A bulk donor with Rashba coupling, in a Zeeman field

In effective atomic units, H = ½p² + 0.6(σ_xp_y − σ_yp_x) − 0.2σ_z − 1/r, with Pauli matrices σ. Enclose E, the lowest level with J_z = L_z + σ_z/2 = −1/2 and even parity in z, in the 3D continuum.

Bounds, including intermediate ones, are rounded outwards (lower ones down, upper ones up). Gaps and percentages come from the printed numbers.

Without the attraction, H₀ has the lowest band ½p² − √((0.6p_y)² + (0.6p_x)² + 0.2²). At its minimum the spin makes an angle with the field whose cosine is 5/9, and the energy is E₀ = −0.6²/2 − 0.2²/0.72 = −53/225.

Absorbing the coupling into a matrix gauge field costs at most (0.36 + 0.36)/2, so the diamagnetic inequality gives E ≥ −0.5 − 0.36 − 0.2 = −1.06. Giving 0.315p² to the attraction puts its lowest level in this sector, n = 1, at −0.5/0.63. Then the band of H₀ − 0.315p² starts at −0.6²/0.74 − 0.37·0.2²/0.72 ≥ −0.5071. Together, E ≥ −1.3008. From above, the trial function e^(−λr) with nℓ, m, spin = 1s, 0, ↓ has ⟨H⟩ = 0.5λ² − λ + 0.2, and λ = 1 gives E ≤ −0.3.

To prove E ≥ ε, show that H − ε has no negative eigenvalue. For a share t of the kinetic energy, write H − ε = [t(p² + λ²)/2 − 1/r] + W. The bracket is diagonal in the Sturmians, which are Coulomb functions with the common exponent λ and ⟨1/r⟩ = 1. Its entries are tλn − 1, with n = radial nodes + ℓ + 1, so only the first few are negative. If W ≥ 0, then W ≥ WP(PWP)⁻¹PW for any projector P (Aronszajn), and with P on a few Sturmians that leaves a finite matrix. For one function φ, with w = ⟨s, Wφ⟩ on each Sturmian s, the determinant changes sign, so that one negative eigenvalue is lifted, if ⟨φ, Wφ⟩ + Σw²/(tλn − 1) < 0. Sturmians left out of a table have w = 0.

Take t = 0.52, λ = 1.3 and ε = −0.85. Then the band of H₀ − 0.26p² starts at −0.6²/0.96 − 0.48·0.2²/0.72 = −241/600. That is at least ε + tλ²/2 = −0.4106, so W ≥ 0. For the single Sturmian φ with nℓ, m, spin = 1s, 0, ↓,
  Wφ = [0.624/r + 0.005 + 0.6(σ_xp_y − σ_yp_x) − 0.2σ_z]φ.
The table has each operator's element between s and φ at λ = 1. By scaling, w is their sum with the weights 0.005/1.3 ≈ 0.0038462, 0.6 and −0.2/1.3 ≈ −0.15385, plus 0.624 for s = φ.
s (nℓ, m, spin) | overlap | σ_xp_y − σ_yp_x | σ_z | w | tλn − 1 | w²/(tλn − 1)
1s, 0, ↓ | 1 | 0 | −1 | 0.7817 | −0.324 | −1.886
2s, 0, ↓ | −√2/2 | 0 | √2/2 | −0.1115 | 0.352 | 0.03532
2p, −1, ↑ | 0 | −1 | 0 | −0.6000 | 0.352 | 1.023
The last column and ⟨φ, Wφ⟩ = 0.7817 add up to −0.046 < 0. That lifts the bracket's only negative entry, so E ≥ −0.85.

A mixture φ = Σ c·s does better, at t = 0.45, λ = 1.3 and ε = −0.745. Then the band of H₀ − 0.225p² starts at −0.6²/1.1 − 0.55·0.2²/0.72 ≥ −0.35783. That covers ε + tλ²/2 = −0.36475. With ⟨X⟩ for ⟨s, Xφ⟩ at λ = 1.3,
  w = ⟨s, Wφ⟩ = 0.715·n·c − 0.1⟨1⟩ + 0.6⟨σ_xp_y − σ_yp_x⟩ − 0.2⟨σ_z⟩.
s (nℓ, m, spin) | c | ⟨1⟩ | ⟨σ_xp_y − σ_yp_x⟩ | ⟨σ_z⟩ | w | tλn − 1 | w²/(tλn − 1)
1s, 0, ↓ | 20 | 15.38 | −12.00 | −15.38 | 8.638 | −0.415 | −179.8
2s, 0, ↓ | 0 | −9.936 | 1.414 | 9.936 | −0.1452 | 0.17 | 0.12
2p, −1, ↑ | 12 | 19.23 | −22.21 | 19.23 | −1.935 | 0.17 | 22.02
3s, 0, ↓ | −1 | −2.308 | 6.928 | 2.308 | 1.781 | 0.755 | 4.201
3p, −1, ↑ | −1 | −11.54 | 0 | −11.54 | 1.317 | 0.755 | 2.297
3d, 0, ↓ | 2 | 4.615 | −9.798 | −4.615 | −1.127 | 0.755 | 1.682
4s, 0, ↓ | 0 | 1.332 | −1.000 | −1.332 | −0.4668 | 1.34 | 0.16
4p, −1, ↑ | 0 | 1.216 | 2.342 | 1.216 | 1.040 | 1.34 | 0.81
4d, 0, ↓ | 0 | −1.884 | 1.000 | 1.884 | 0.4116 | 1.34 | 0.13
4f, −1, ↑ | 0 | 0 | −3.795 | 0 | −2.277 | 1.34 | 3.869
Here Σ cw = 144.2 and the last column sums to −144.5. Their total is negative, so E ≥ −0.745.

Now P takes all Sturmians with n ≤ N. The upper bound is Rayleigh–Ritz's in the same shells, with its own λ, and both are checked in interval arithmetic.
N | functions | λ | t | lower | upper | gap/binding | seconds, given λ
1 | 1 | 1.3 | 0.52 | −0.85 | −0.30 | 1.1 | 0.009
2 | 3 | 1.2 | 0.51 | −0.762 | −0.706 | 0.11 | 0.009
3 | 6 | 1.2 | 0.49 | −0.7404 | −0.7334 | 0.014 | 0.009
5 | 15 | 1.2 | 0.49 | −0.738454 | −0.738375 | 1.6e-4 | 0.009
7 | 28 | 1.2 | 0.49 | −0.73843465 | −0.73843397 | 1.4e-6 | 0.01
10 | 55 | 1.2 | 0.49 | −0.73843449662 | −0.73843449614 | 9.5e-10 | 0.01
The binding energy obeys 0.50287894058 ≤ E₀ − E ≤ 0.50287894107, and relative gaps use its lower end. The earlier lower bounds fall short of the best upper one by 64% (diamagnetic inequality), 112% (shared kinetic energy), 22% (one-function projection) and 1.3% (mixture).

Perturbation theory from −1/2 adds 0.2 at first order, and −0.36 (ℓ = 1) at second order. Its total, −0.6600, is above the best upper bound by 16% of the binding energy.

Keeping only the lowest angular momenta, at N = 5 and the same λ, with t searched afresh:
max ℓ | its weight in ψ at N = 10 (uncertified) | lower | upper
0 | 0.5279 | −0.837 | −0.29
1 | 0.4454 | −0.758 | −0.714
2 | 0.0219 | −0.7400 | −0.7350
3 | 0.0046 | −0.73865 | −0.73812

The best Ritz function's moments (uncertified), with the first trial's in brackets, are ⟨1/r⟩ ≈ 0.939 (1.00), ⟨r⟩ ≈ 1.59 (1.50), ⟨σ_xp_y − σ_yp_x⟩ ≈ −0.964 (0) and ⟨σ_z⟩ ≈ −0.100 (−1.00).

Other levels, bounded the same way:
sector | level | lower | upper | level − E ≥ | ≤
J_z = 1/2, even in z | 1 | −0.91188 | −0.91187 | −0.17345 | −0.17343
J_z = 3/2, even in z | 1 | −0.51046 | −0.51045 | 0.22797 | 0.22799
J_z = −3/2, even in z | 1 | −0.46101 | −0.46098 | 0.27742 | 0.27746

Varying the Zeeman field:
Zeeman field | E₀ | binding at least | at most
0 | −0.18 | 0.61631 | 0.61632
0.1 | −349/1800 | 0.56453 | 0.56454
0.2 | −53/225 | 0.50287 | 0.50288
0.4 | −0.4 | 0.36112 | 0.36113
0.8 | −0.8 | 0.21143 | 0.21144